An electron in a spherical cavity with a metal wall: local-energy bounds

In effective atomic units, H = −½∇² − 1.5/(9 − r²) acts in the 3D continuum region r < 3, with ψ = 0 at r = 3. The potential is the attraction to the electron's image in the grounded wall. Bound E, the lowest level with ℓ = 3, from both sides. Levels are counted within that sector.

Bounds are rounded outwards (lower ones down, upper ones up). Gaps come from the printed numbers.

Put r = 3x and write the radial function as r³ f(x). On 0 < x < 1,
  Hf = [−(x − x³)f″ − (8 − 8x²)f′ − 3x f]/(18x − 18x³).
The boundary condition is f(1) = 0. If f > 0 inside, E lies between the extremes of the local energy e = Hf/f (Barta). For e to stay finite, f needs f′(0) = 0 and f″(1) = −(13/2)f′(1).

Degree 3 allows:
  f = (1 − x)(7 + 7x − 10x²) = 7 − 17x² + 10x³,
  f′ = −34x + 30x²,
  f″ = −34 + 60x,
  (18x − 18x³)·Hf = 285x − 300x² − 255x³ + 270x⁴,
  e = (95 + 90x)/(42 + 84x − 18x² − 60x³).
Expand both polynomials in x^j(1 − x)^(3 − j):
j | numerator | denominator | ratio
0 | 95 | 42 | 2.26
1 | 375 | 210 | 1.79
2 | 465 | 276 | 1.68
3 | 185 | 48 | 3.85
The denominators are positive, so f has no other zero and e is a weighted mean of the ratios. Rows 2 and 3, rounded outwards, prove 1.68 ≤ E ≤ 3.86.

Degree 8 does better:
  f = (1 − x)(21 + 21x − 31x² − 31x³ + 14x⁴ + 39x⁵ − 32x⁶ + 7x⁷) = 21 − 52x² + 45x⁴ + 25x⁵ − 71x⁶ + 39x⁷ − 7x⁸,
  f′ = −104x + 180x³ + 125x⁴ − 426x⁵ + 273x⁶ − 56x⁷,
  f″ = −104 + 540x² + 500x³ − 2130x⁴ + 1638x⁵ − 392x⁶,
  (18x − 18x³)·Hf = 873x − 2760x³ − 1500x⁴ + 7383x⁵ − 2397x⁶ − 4485x⁷ + 3705x⁸ − 819x⁹,
  e = (291 + 582x − 47x² − 1176x³ + 156x⁴ + 689x⁵ − 273x⁶)/(126 + 252x − 60x² − 372x³ − 102x⁴ + 318x⁵ + 42x⁶ − 150x⁷ + 42x⁸).
Expand both polynomials in x^j(1 − x)^(8 − j):
j | numerator | denominator | ratio
0 | 291 | 126 | 2.3095
1 | 2910 | 1260 | 2.3095
2 | 12175 | 5232 | 2.3270
3 | 27060 | 11616 | 2.3295
4 | 34311 | 14778 | 2.3218
5 | 25279 | 10866 | 2.3264
6 | 10635 | 4584 | 2.3200
7 | 2385 | 1032 | 2.3110
8 | 222 | 96 | 2.3125
Rows 0 and 3, rounded outwards, prove 2.3095 ≤ E ≤ 2.3296. Subdivision sharpens that to 2.3095 ≤ E ≤ 2.3247, with e least at x = 0.

The next level in the sector is Δ ≈ 3.32 higher. Polynomials fitted to flatten e about a numerical solution's energy, checked exactly, give:
degree | lower | upper | gap/Δ | seconds
5 | 2.21 | 2.40 | 0.057 | 0.008
7 | 2.3153 | 2.3252 | 0.0030 | 0.01
9 | 2.32035 | 2.32060 | 7.5e-5 | 0.01
11 | 2.3204754 | 2.3204793 | 1.2e-6 | 0.02
14 | 2.3204773608 | 2.3204773630 | 6.6e-10 | 0.02

At E ≈ 2.320 the eigenfunction's series begins 1 − 2.49x² + 2.46x⁴, and f/21 begins 1 − 2.48x² + 2.14x⁴ + 1.19x⁵. The printed f of degree 8 has ⟨r⟩ ≈ 2.094, against 2.094 for the eigenfunction (both uncertified). Its bounds are 0.0046 Δ apart, while its mean energy is only 7.4e-7 Δ above E (from unrounded values).

Local-energy bounds on the lowest level at four values of ℓ:
ℓ | lower | upper
0 | 0.2821 | 0.2822
1 | 0.8081 | 0.8082
2 | 1.4905 | 1.4906
3 | 2.3204 | 2.3205
So E lies above the lowest levels of ℓ = 0, 1 and 2.